Weighted clusters for the spin-1/2 ring-exchange model on the square-octagon lattice with centred squares, J = (1, 1, 1), K = −0.2

Spins 1/2 sit on the infinite square-octagon lattice with centred squares. Its 2D cell has five sites (A1 to A4, B), and A3(0,−1) is A3 shifted by (0,−1) cells. Each cell's ten bonds form three symmetry classes:
class 1, J₁ = 1: A1–A2, A1–A4, A2–A3, A3–A4 (making squares)
class 2, J₂ = 1: A1–A3(0,−1), A2–A4(1,0) (making dimers)
class 3, J₃ = 1: A1–B, A2–B, A3–B, A4–B (spokes, making four-arm stars)
H = Σ J Sᵢ·Sⱼ + K Σ R counts each bond once, with K = −0.2 and ħ = 1. Each cell has a term R on the ring A1–A2–A3–A4. It is the cyclic permutation of the four spins plus its inverse. Bound the ground-state energy per site, e.

Bounds are rounded outwards (lower ones down, upper ones up). Unless stated otherwise, gaps and percentages come from the printed numbers.

Let c₁, c₂, c₃ be the means of ⟨S·S⟩ over each class and r that of ⟨R⟩ over the rings. Then e = 0.8 c₁ + 0.4 c₂ + 0.8 c₃ − 0.04 r. One bond has S·S = −3/4, 1/4 at total spin 0, 1, with levels −0.75, 0.25. R lies between −2 and 2. Term by term, e ≥ −2 × 0.75 − (1/5) × 0.4 = −1.5800.

Any state bounds e from above. These repeat a unit along the given cell vectors, perhaps with commuting or disjoint gates on top, so that interval arithmetic can evaluate them on the infinite lattice.
optimized unit | repeated by | e ≤
ten unentangled spins | (1,1) (1,−1) | −0.3253
one 10-site cluster | (1,1) (1,−1) | −0.4871
two 10-site clusters joined by five 4-site gates | (2,−2) (1,1) | −0.4971

For Anderson's cluster bound, spread one cell's total couplings, 4 for c₁, 2 for c₂, 4 for c₃ and −0.2 for r, over the matching terms in a cluster, to make an operator W. Averaged over its symmetry copies, ⟨W⟩ = 5e in the ground state, so e ≥ λ/5 for its lowest eigenvalue λ. The weights can be tuned, and other terms added with weights that cancel over equivalent places, since neither changes that average. These are five of 38 clusters tried with tuned weights, each the best trade-off of bound and simplicity in its size range, except IV, picked as a weaker contrast:
I, A1 with its four neighbours and three further sites: A1, B, A3(0,−1), A3, A2, A4, A2(−1,0), A4(1,0)
II, A1 with its four neighbours and five further sites: A1, B, A3(0,−1), A3, A2, A4, A2(−1,0), A4(1,0), A2(0,−1), A4(0,−1)
III, A1 with its four neighbours and eight further sites: A1, B, A3(0,−1), A3, B(0,−1), A2, A4, A1(0,−1), A1(0,1), A2(0,−1), A4(0,−1), A2(−1,0), A4(1,0)
IV, B with its four neighbours and eight further sites: B, A1, A2, A3, A4, A1(0,1), A2(−1,0), A3(0,−1), A4(1,0), B(1,0), B(−1,0), B(0,1), B(0,−1)
V, B with its four neighbours and ten further sites: B, A1, A3, A2, A4, A1(0,1), A3(0,−1), A2(−1,0), A4(1,0), B(1,0), B(−1,0), A1(1,0), A1(−1,0), A3(1,0), A3(−1,0)

The table has certified lower bounds on e, with the number of free weights in brackets. The gap is from a row's best bound to the best trial state's energy, relative to 0.4871, that state's depth below the infinite-temperature energy −0.01.
cluster | sites | bonds by class | equal weights | tuned weights | added pair terms | added four-site terms | gap | seconds
I | 8 | 4+3+4 | −0.5664 | −0.5508 (4) | −0.5485 (9) | −0.5479 (61) | 10% | 0.3
II | 10 | 6+3+4 | −0.5993 | −0.5399 (5) | −0.5381 (12) | −0.5338 (72) | 7.5% | 0.7
III | 13 | 8+4+8 | −0.5883 | −0.5334 (11) | −0.5254 (29) | not run | 5.8% | 3
IV | 13 | 4+4+8 | −0.7978 | −0.5478 (1) | −0.5477 (2) | none free | 10% | 0.7
V | 15 | 8+4+10 | −0.6460 | −0.5300 (5) | −0.5268 (14) | not run | 6.1% | 11
On III, tuned weights close 60% of the gap from −0.5883 and added pair terms 8.8%. The 10 sites of II beat the 13 of IV by 0.0139.

Number the sites of III from 1 to 13. Each row's terms share its weight evenly.
for | terms | equal weight | mean in a ground state of that W | tuned weight
c₁ | 1–6, 1–7 | 1 | −0.145 | 2.036
c₁ | 3–10, 3–11 | 1 | −0.463 | 0.697
c₁ | 4–6, 4–7 | 1 | −0.196 | 1.193
c₁ | 8–10, 8–11 | 1 | −0.499 | 0.074
c₂ | 1–3 | 0.5 | −0.202 | 0.99
c₂ | 4–9 | 0.5 | −0.572 | 0.155
c₂ | 6–13, 7–12 | 1 | −0.672 | 0.855
c₃ | 1–2 | 0.5 | −0.571 | 0.942
c₃ | 2–4 | 0.5 | −0.277 | 0.677
c₃ | 2–6, 2–7 | 1 | 0.086 | 1.654
c₃ | 3–5 | 0.5 | 0.047 | 0.295
c₃ | 5–8 | 0.5 | 0.038 | 0.112
c₃ | 5–10, 5–11 | 1 | −0.066 | 0.32
r | 1–6–4–7 | −0.1 | 0.407 | −0.164
r | 8–10–3–11 | −0.1 | 1.774 | −0.036
Equal weights let c₃ be −0.571 on 1–2 but 0.086 on the equivalent 2–6. Tuning gives these two terms the weights 0.94 and 0.83, and both means become −0.063 in a mixture of the tuned W's lowest states. For total Sᶻ = 1/2, 3/2, 5/2, 7/2, 9/2, W's lowest levels are −2.6670, −2.6668, −2.6002, −2.4386, −1.7708, and no other sector goes below the least of them. With these rounded weights, interval Cholesky factorization proves W ≥ −2.6670, so e ≥ −0.5334.

That optimum still tells apart operators that the lattice makes equivalent. Added terms equalize the sets (a), (b) and (c) in turn, each the best of up to four tried, using five of the 18 further free weights.
set | added terms | mean just before its turn | weight
(a) | S·S on 3–12, 3–13 | −0.162 | 0.178
(a) | S·S on 9–12, 9–13 | −0.379 | −0.178
(b) | S·S on 1–4 | 0.209 | −0.101
(b) | S·S on 3–8 | 0.194 | −0.081
(b) | S·S on 6–7 | 0.222 | −0.013
(b) | S·S on 10–11 | 0.250 | 0.195
(c) | S·S on 3–9 | 0.140 | −0.063
(c) | S·S on 12–13 | 0.219 | 0.063
The 15 earlier weights are now 1.628, 0.968, 1.344, 0.06, 0.956, 0.295, 0.749, 0.796, 0.701, 1.529, 0.417, 0.128, 0.429, −0.146, −0.054. With this rounding, W ≥ −2.6333, so e ≥ −0.5267, a gain of 0.0067. With unrounded weights, the three steps bring 66.4%, 22.3% and 11.3% of the gain. The table's −0.5254 comes from a separate certificate, with all 29 free weights tuned to seven decimals.

The best lower bound is the table's entry for III with added pair terms, whose certificate isn't printed. So −0.5254 ≤ e ≤ −0.4971, which is 0.1718 to 0.2001 below the unentangled state's −0.3253. Diagonalizing 20 sites with periods (2,0) (0,2) gives an uncertified −0.5191.
uncertified mean | optimum of cluster III | best trial state | difference × coefficient in e
c₁ | −0.3825 | −0.4363 | −0.0430
c₂ | −0.3176 | −0.1744 | 0.0573
c₃ | −0.0674 | −0.0335 | 0.0271
r | 0.9590 | 1.2895 | −0.0132
The last column adds up to 0.0282, which differs from cluster III's gap of 0.0283 owing to rounding.

Retuning cluster III, without added terms, at other values of K gives these bounds, beside its uncertified means:
K | e ≥ | c₁ | c₂ | c₃ | r
−0.8 | −0.7360 | −0.49 | −0.09 | −0.004 | 1.91
−0.6 | −0.6608 | −0.48 | −0.12 | −0.01 | 1.84
−0.4 | −0.5899 | −0.46 | −0.18 | −0.02 | 1.66
0 | −0.5188 | −0.28 | −0.42 | −0.16 | −0.38
0.2 | −0.5577 | −0.24 | −0.33 | −0.22 | −1.40
0.6 | −0.6964 | −0.25 | −0.20 | −0.24 | −1.88
Used as a trial state at another K, the original ground state has energy e + (0.2 r)(K + 0.2), which can't be below that row's bound. Since e ≤ −0.4971, K = 0 gives r ≥ (−0.5188 + 0.4971)/0.04 ≥ −0.543 and K = −0.8 gives r ≤ (−0.7360 + 0.4971)/(−0.12) ≤ 1.991.